Bounds on the energy as N–O changes: ammonia oxide, in 6-31G

Ammonia oxide (H₃NO, SMILES [NH3+][O-]). Its nuclei are fixed at these points, in Å:
N 0 0.535 0
O 0 −0.811 0
H3 0.486 0.913 0.841
H4 −0.971 0.913 0
H5 0.486 0.913 −0.841
We keep 14 electrons in 22 localized RHF/6-31G orbitals, and freeze 4 core electrons. They are 7 filled, 4 empty valence and 11 outer. We vary N–O, and find the orbitals anew at each point.

At each point H is the Hamiltonian in those orbitals, defined by its integrals rounded to doubles, and E₀ is its lowest singlet energy, in this finite basis and not the continuum. Energies are in millihartree, measured from −130.87967 hartree. Hartree–Fock means the solution that our iterations reach, which need not be the lowest. Bounds are proved, rounding errors included, and other numbers are only computed. The bounds are rounded outwards, and the windows between them come from the printed numbers. A solve can stop short of its optimum, usually by under 0.1 millihartree, so two solves of the same program can differ slightly.

A lower bound L comes from a semidefinite program that writes H − L as a sum of squares, plus terms that vanish at this electron number and spin. The P, Q and G conditions supply the squares O†O in which O is a sum of terms a_p a_q (P), of terms a†_p a†_q (Q), or of terms a†_p a_q and a constant (G). The T2′ condition supplies (C + u)†(C + u) + (C + v)(C + v)†, whose three-body parts cancel. Here C is a sum of cubic terms a†_p a_q a_r, and u and v are sums of single annihilators. The T1 condition supplies C†C + CC† with C a sum of terms a_p a_q a_r. For a singlet, T1 and T2′ each split by the spin of C, into a doublet and a quartet part. The quartet part of T2′ has no u or v, so it is plain T2. The dual program minimizes the energy over one- and two-electron density matrices that give the vanishing terms a zero mean and no allowed square a negative one. No real state need have these relaxed density matrices. A square's mean is a quadratic form in its coefficients, so each condition says that this form's matrix has no negative eigenvalue. To write it, we normal-order the terms with respect to Hartree–Fock, and count distinct products of spin-orbital operators as orthonormal.

In the tables of lower bounds, each row adds its own conditions to P, Q and G. T2′ there means its doublet part. Some rows restrict the index triples pqr of C, but not u and v. Occupied means filled in Hartree–Fock, and outer orbitals are the empty ones beyond the valence shells. Before the bound comes the lowest eigenvalue of the added matrix at the relaxed density matrices of P, Q and G (in the last row, of T1 and the T2 quartet at those of T2′), in thousandths. A negative eigenvalue is a violation, and any above −0.05 is shown as 0. The charge is the net charge of O, from intrinsic atomic orbitals (built on a minimal ANO-RCC basis), with each outer orbital counted on its own atom.

Upper bounds come from selected-CI trial states of up to about a million determinants. For each state we try two or more choices of orbitals and starting point, suggested by a rough solve with the whole T2′ doublet, and keep the most promising. The number in brackets after each upper bound is the state's second-order perturbation correction, which estimates how far the bound is from the truth, unless the search has missed a lower state. Where a second-order correction has too many terms to sum, we estimate it from a random sample of them. After the rough solve, each solve starts near the trial state's density matrices or from an earlier solution, so a relaxed value that hardly affects the lower bound can stay too close to the trial state's.

To gauge the correlation, we look at some of the strongest pair excitations, which move both electrons of a filled orbital i to an empty one a. Each couples to Hartree–Fock by K = (ia|ia) and lies Δ above it, so mixing in that one alone changes the energy by Δ/2 − √(Δ²/4 + K²). We also test some standard approximations, for the same H, against the bounds, and round them towards the bounds. The Hartree–Fock and coupled-cluster equations have several solutions, and we give the ones that our iterations reach. Our Hartree–Fock solution need not be the lowest, and the approximations' errors depend on it. A leading U means that the method starts from unrestricted Hartree–Fock. Such a method mixes spins, so it may describe a lower state of another spin. We seek an unrestricted Hartree–Fock solution from ten random starts, go on with the most promising, and give it wherever it converges to more than 0.1 below the restricted one. We discard a search that doesn't converge, even if it has already gone far lower.

At 1.35 Å.
Hartree–Fock gives 0.0.
Pair excitations: σ(N–O) → σ*(N–O) has K = 193 and Δ = 2068, which give −17.9; σ(N–H5) → σ*(N–H5) has K = 172 and Δ = 1791, which give −16.4.
Approximations: MP2 −233.1, CCSD −250.4, CCSD(T) −254.7.
The trial state has the natural occupations …, 1.96, 1.95, 0.04, 0.03, … and the charge −0.69, and gives E₀ ≤ −254.9 (−0.84).
conditions | T2′ triples | lowest eigenvalue | E₀ ≥ | window | relaxed charge
P, Q and G alone | 0 | – | −320.4 | 65.5 | −0.63
T1 | – | −11.2 | −299.5 | 44.6 | −0.64
T2 quartet | – | −9.9 | −295.8 | 40.9 | −0.65
T2′ with at most one outer index | 5324 | −27.1 | −267.0 | 12.1 | −0.67
T2′ in full | 10648 | −28.4 | −257.5 | 2.6 | −0.68
T2′, T1 and the T2 quartet | – | −0.1 | −257.5 | 2.6 | −0.68
Too high: MP2 by at least 21.8, CCSD by at least 4.5 and CCSD(T) by at least 0.2.

At 1.55 Å, where the nuclei that differ from the full geometry above are at O 0 −1.015 0.
Hartree–Fock gives −8.9.
Pair excitations: σ(N–O) → σ*(N–O) has K = 169 and Δ = 1570, which give −18.0; σ(N–H5) → σ*(N–H5) has K = 172 and Δ = 1773, which give −16.5.
Approximations: MP2 −239.7, CCSD −260.1, CCSD(T) −265.3.
The trial state has the natural occupations …, 1.96, 1.94, 0.06, 0.03, … and the charge −0.63, and gives E₀ ≤ −265.6 (−0.73).
conditions | T2′ triples | lowest eigenvalue | E₀ ≥ | window | relaxed charge
P, Q and G alone | 0 | – | −328.9 | 63.3 | −0.59
T1 | – | −10.9 | −310.0 | 44.4 | −0.59
T2 quartet | – | −9.9 | −306.5 | 40.9 | −0.60
T2′ with at most one outer index | 5324 | −27.6 | −278.3 | 12.7 | −0.61
T2′ in full | 10648 | −29.3 | −268.1 | 2.5 | −0.62
T2′, T1 and the T2 quartet | – | −0.1 | −268.1 | 2.5 | −0.62
Too high: MP2 by at least 25.9, CCSD by at least 5.5 and CCSD(T) by at least 0.3.

At 1.85 Å, where the nuclei that differ from the full geometry above are at O 0 −1.315 0.
Hartree–Fock gives 9.4, and unrestricted −1.3 with ⟨S²⟩ = 0.62.
Pair excitations: σ(N–H3) → σ*(N–H3) has K = 172 and Δ = 1766, which give −16.6; s(O) → σ*(N–O) has K = 133 and Δ = 1597, which give −11.0.
Approximations: MP2 −208.3, CCSD −235.0, CCSD(T) −241.3, UMP2 −201.9, UCCSD −234.7, UCCSD(T) −240.8.
The trial state has the natural occupations …, 1.96, 1.93, 0.09, 0.03, … and the charge −0.49, and gives E₀ ≤ −241.7 (−0.59).
conditions | T2′ triples | lowest eigenvalue | E₀ ≥ | window | relaxed charge
P, Q and G alone | 0 | – | −304.8 | 63.1 | −0.48
T1 | – | −10.0 | −286.5 | 44.8 | −0.47
T2 quartet | – | −9.8 | −283.7 | 42.0 | −0.48
T2′ with at most one outer index | 5324 | −31.9 | −256.2 | 14.5 | −0.48
T2′ in full | 10648 | −35.4 | −244.2 | 2.5 | −0.49
T2′, T1 and the T2 quartet | – | −0.3 | −244.2 | 2.5 | −0.49
Too high: MP2 by at least 33.4, CCSD by at least 6.7, CCSD(T) by at least 0.4, UMP2 by at least 39.8, UCCSD by at least 7.0 and UCCSD(T) by at least 0.9.

At 2.25 Å, where the nuclei that differ from the full geometry above are at O 0 −1.715 0.
Hartree–Fock gives 36.5, and unrestricted −11.9 with ⟨S²⟩ = 0.96.
Pair excitations: σ(N–H5) → σ*(N–H5) has K = 172 and Δ = 1769, which give −16.6; s(O) → py(O) has K = 148 and Δ = 1465, which give −14.8.
Approximations: MP2 −163.0, CCSD −195.5, CCSD(T) −201.2, UMP2 −189.9, UCCSD −232.7, UCCSD(T) −244.0.
The trial state has the natural occupations …, 1.93, 1.93, 0.14, 0.03, … and the charge −0.27, and gives E₀ ≤ −202.0 (−0.42).
conditions | T2′ triples | lowest eigenvalue | E₀ ≥ | window | relaxed charge
P, Q and G alone | 0 | – | −266.0 | 64.0 | −0.34
T1 | – | −11.7 | −247.2 | 45.2 | −0.32
T2 quartet | – | −11.9 | −246.5 | 44.5 | −0.33
T2′ with at most one outer index | 5324 | −41.5 | −218.8 | 16.8 | −0.31
T2′ in full | 10648 | −45.2 | −205.7 | 3.7 | −0.29
T2′, T1 and the T2 quartet | – | −2.0 | −205.0 | 3.0 | −0.28
Too low: UCCSD by at least 27.7 and UCCSD(T) by at least 39.0. Too high: MP2 by at least 39.0, CCSD by at least 6.5, CCSD(T) by at least 0.8 and UMP2 by at least 12.1.

At 2.70 Å, where the nuclei that differ from the full geometry above are at O 0 −2.165 0.
Hartree–Fock gives 52.5, and unrestricted −16.3 with ⟨S²⟩ = 0.99.
Pair excitations: pz(O) → py(O) has K = 39 and Δ = 30, which give −26.8; σ(N–H3) → σ*(N–H3) has K = 172 and Δ = 1769, which give −16.6.
Approximations: MP2 −137.3, CCSD −172.7, CCSD(T) −177.9, UMP2 −188.9, UCCSD −237.5, UCCSD(T) −250.0.
The trial state has the natural occupations …, 1.82, 1.82, 0.34, 0.03, … and the charge −0.09, and gives E₀ ≤ −179.9 (−0.27).
conditions | T2′ triples | lowest eigenvalue | E₀ ≥ | window | relaxed charge
P, Q and G alone | 0 | – | −242.8 | 62.9 | −0.24
T1 | – | −13.1 | −222.9 | 43.0 | −0.17
T2 quartet | – | −9.8 | −225.6 | 45.7 | −0.22
T2′ with at most one outer index | 5324 | −21.6 | −197.2 | 17.3 | −0.20
T2′ in full | 10648 | −24.7 | −186.7 | 6.8 | −0.18
T2′, T1 and the T2 quartet | – | −4.3 | −183.7 | 3.8 | −0.12
Too low: UMP2 by at least 5.2, UCCSD by at least 53.8 and UCCSD(T) by at least 66.3. Too high: MP2 by at least 42.6, CCSD by at least 7.2 and CCSD(T) by at least 2.0.

At 3.30 Å, where the nuclei that differ from the full geometry above are at O 0 −2.765 0.
Hartree–Fock gives 60.4, and unrestricted −16.9 with ⟨S²⟩ = 1.00.
Pair excitations: pz(O) → py(O) has K = 40 and Δ = 9, which give −35.8; s(O) → py(O) has K = 156 and Δ = 1397, which give −17.2.
Approximations: MP2 −125.6, CCSD −163.0, CCSD(T) −169.1, UMP2 −188.1, UCCSD −238.0, UCCSD(T) −250.4.
The trial state has the natural occupations …, 1.71, 1.71, 0.55, 0.03, … and the charge −0.01, and gives E₀ ≤ −171.9 (−0.16).
conditions | T2′ triples | lowest eigenvalue | E₀ ≥ | window | relaxed charge
P, Q and G alone | 0 | – | −234.3 | 62.4 | −0.19
T1 | – | −14.0 | −213.3 | 41.4 | −0.10
T2 quartet | – | −24.7 | −218.7 | 46.8 | −0.17
T2′ with at most one outer index | 5324 | −19.5 | −189.4 | 17.5 | −0.16
T2′ in full | 10648 | −22.4 | −180.8 | 8.9 | −0.14
T2′, T1 and the T2 quartet | – | −6.5 | −175.9 | 4.0 | −0.05
Too low: UMP2 by at least 12.2, UCCSD by at least 62.1 and UCCSD(T) by at least 74.5. Too high: MP2 by at least 46.3, CCSD by at least 8.9 and CCSD(T) by at least 2.8.

The best bounds put the energy relative to 1.35 Å in these intervals.
point | at least | at most
1.55 Å | −13.2 | −8.1
1.85 Å | 10.7 | 15.8
2.25 Å | 49.9 | 55.5
2.70 Å | 71.2 | 77.6
3.30 Å | 79.0 | 85.6
They prove that 1.55 Å is the lowest of these points.